He⁺ in a spherical cavity with a screening cloud: local-energy bounds

In atomic units, H = −½∇² − 2/r + 0.5 − (1/54)r² acts in the 3D continuum region r < 3, with ψ = 0 at r = 3. The terms after the first two are the potential of a uniform cloud of charge −1 that fills the ball. Bound E, the second level with ℓ = 1, from both sides. Levels are counted within that sector.

Bounds, including intermediate ones, are rounded outwards (lower ones down, upper ones up). Gaps and shortfalls come from the printed numbers.

The terms 0.5 − (1/54)r² are at least 1/3. Removing the wall at r = 3 lowers every level, to the Coulomb level n = 1 + 2 = 3, so E ≥ −2²/(2·3²) + 1/3 ≥ 0.1111. A share 0.39 of the kinetic energy holds −2/r above its level n = 2, −0.5/0.39. The other 0.61 sees the empty cavity, whose second level exceeds 3.315, so E ≥ 0.61·3.315 − 0.5/0.39 + 1/3 ≥ 1.073. The tangent 2/r ≤ (27/32)/r² + 32/27 turns the empty cavity's Bessel order 3/2 into 3/4. That function's second positive zero exceeds 6.652, so E ≥ 6.652²/18 − 32/27 + 1/3 ≥ 1.606.

Put r = 3x and write the radial function as r f(x). On 0 < x < 1,
  Hf = [−x f″ − 4f′ − (12 − 9x + 3x³)f]/(18x).
The boundary condition is f(1) = 0. Any such f with one simple node and a bounded local energy e = Hf/f is the second eigenfunction of H − e, with eigenvalue 0, so E lies between the extremes of e. The node is put at x = 11/21. For e to stay finite, f needs f′(0) = −3f(0) (the cusp), f″(1) = −4f′(1) and f″(11/21) = −(84/11)f′(11/21).

The simplest choice is f = 757339 − 2272017x + 386518x² + 4227158x³ − 4424497x⁴ + 1325499x⁵ = (1 − x)(11 − 21x)(68849 − 6259x − 114509x² + 63119x³). Then e = (2746825 − 1206983x − 1994556x² + 586848x³ + 343527x⁴ − 189357x⁵)/(1239282 − 112662x − 2061162x² + 1136142x³), which is least at x = 1 and greatest at x = 0, so 1.420 ≤ E ≤ 2.217.

Degree 6 allows:
  f = (1 − x)(11 − 21x)(605 − 55x − 1076x² + 707x³ − 81x⁴) = 6655 − 19965x + 2629x² + 41054x³ − 46111x⁴ + 17439x⁵ − 1701x⁶,
  f′ = −19965 + 5258x + 123162x² − 184444x³ + 87195x⁴ − 10206x⁵,
  f″ = 5258 + 246324x − 553332x² + 348780x³ − 51030x⁴,
  18x·Hf = 273185x − 950205x² + 802156x³ + 285153x⁴ − 540300x⁵ + 54201x⁶ + 123024x⁷ − 52317x⁸ + 5103x⁹,
  e = (24835 − 14135x − 15609x² + 7500x³ + 2499x⁴ − 2121x⁵ + 243x⁶)/(10890 − 990x − 19368x² + 12726x³ − 1458x⁴).
Expand both polynomials in x^j(1 − x)^(6 − j):
j | numerator | denominator | ratio
0 | 24835 | 10890 | 2.281
1 | 134875 | 64350 | 2.096
2 | 286241 | 139032 | 2.059
3 | 300414 | 143154 | 2.099
4 | 162520 | 73962 | 2.197
5 | 41276 | 18180 | 2.270
6 | 3212 | 1800 | 1.784
The denominators are positive, so f has no other zero and e is a weighted mean of the ratios. Rows 6 and 0 prove 1.784 ≤ E ≤ 2.281.

Degree 8 does better:
  f = (1 − x)(11 − 21x)(4719 − 429x − 7031x² + 892x³ + 5067x⁴ − 2775x⁵ + 357x⁶) = 51909 − 155727x + 35486x² + 225795x³ − 120458x⁴ − 173937x⁵ + 199134x⁶ − 69699x⁷ + 7497x⁸,
  f′ = −155727 + 70972x + 677385x² − 481832x³ − 869685x⁴ + 1194804x⁵ − 487893x⁶ + 59976x⁷,
  f″ = 70972 + 1354770x − 1445496x² − 3478740x³ + 5974020x⁴ − 2927358x⁵ + 419832x⁶,
  18x·Hf = 1981045x − 5891685x² + 826931x³ + 10902312x⁴ − 9856572x⁵ + 246504x⁶ + 2330232x⁷ − 195444x⁸ − 529929x⁹ + 209097x¹⁰ − 22491x¹¹,
  e = (180095 − 11695x − 302664x² + 132969x³ + 68580x⁴ − 31935x⁵ − 11988x⁶ + 8325x⁷ − 1071x⁸)/(84942 − 7722x − 126558x² + 16056x³ + 91206x⁴ − 49950x⁵ + 6426x⁶).
Expand both polynomials in x^j(1 − x)^(8 − j):
j | numerator | denominator | ratio
0 | 180095 | 84942 | 2.1202
1 | 1429065 | 671814 | 2.1272
2 | 4658131 | 2197764 | 2.1195
3 | 8156710 | 3851298 | 2.1179
4 | 8390790 | 3948786 | 2.1249
5 | 5194790 | 2430756 | 2.1371
6 | 1890482 | 882216 | 2.1429
7 | 370620 | 174240 | 2.1271
8 | 30616 | 14400 | 2.1261
Rows 3 and 6 prove 2.1179 ≤ E ≤ 2.1429. Subdivision sharpens that to 2.1202 ≤ E ≤ 2.1340, with e least at x = 0.

The next level in the sector is Δ ≈ 3.09 higher. Polynomials that share a numerical solution's node, near x = 0.5233, are fitted to flatten e about its energy. Checked exactly, they give:
degree | lower | upper | gap/Δ | seconds
7 | 2.117 | 2.138 | 0.0068 | 0.01
9 | 2.12756 | 2.12785 | 9.4e-5 | 0.02
11 | 2.1276997 | 2.1277009 | 3.9e-7 | 0.03

At E ≈ 2.128 the eigenfunction's series begins 1 − 3x + 0.670x² + 4.44x³ − 2.71x⁴ − 2.21x⁵, and f/51909 begins 1 − 3x + 0.684x² + 4.35x³ − 2.32x⁴ − 3.35x⁵. The printed f of degree 8 has ⟨r⟩ ≈ 1.606, against 1.607 for the eigenfunction (both uncertified). Its bounds are 0.0045 Δ apart, while its mean energy is only 1.6e-6 Δ below E (from unrounded values). With the node held at 11/21, the fit of degree 11 gives only 2.121 ≤ E ≤ 2.134, a gap of 0.0042 Δ. The comparison bounds fall short of the best upper bound by 0.65 Δ (free atom), 0.34 Δ (shared kinetic energy) and 0.17 Δ (inverse-square tangent).

Local-energy bounds on the lowest level at four values of ℓ:
ℓ | lower | upper
0 | −1.5106 | −1.5105
1 | 0.2285 | 0.2286
2 | 1.1545 | 1.1546
3 | 2.1085 | 2.1086
So E lies above the lowest levels of ℓ = 0, 1, 2 and 3.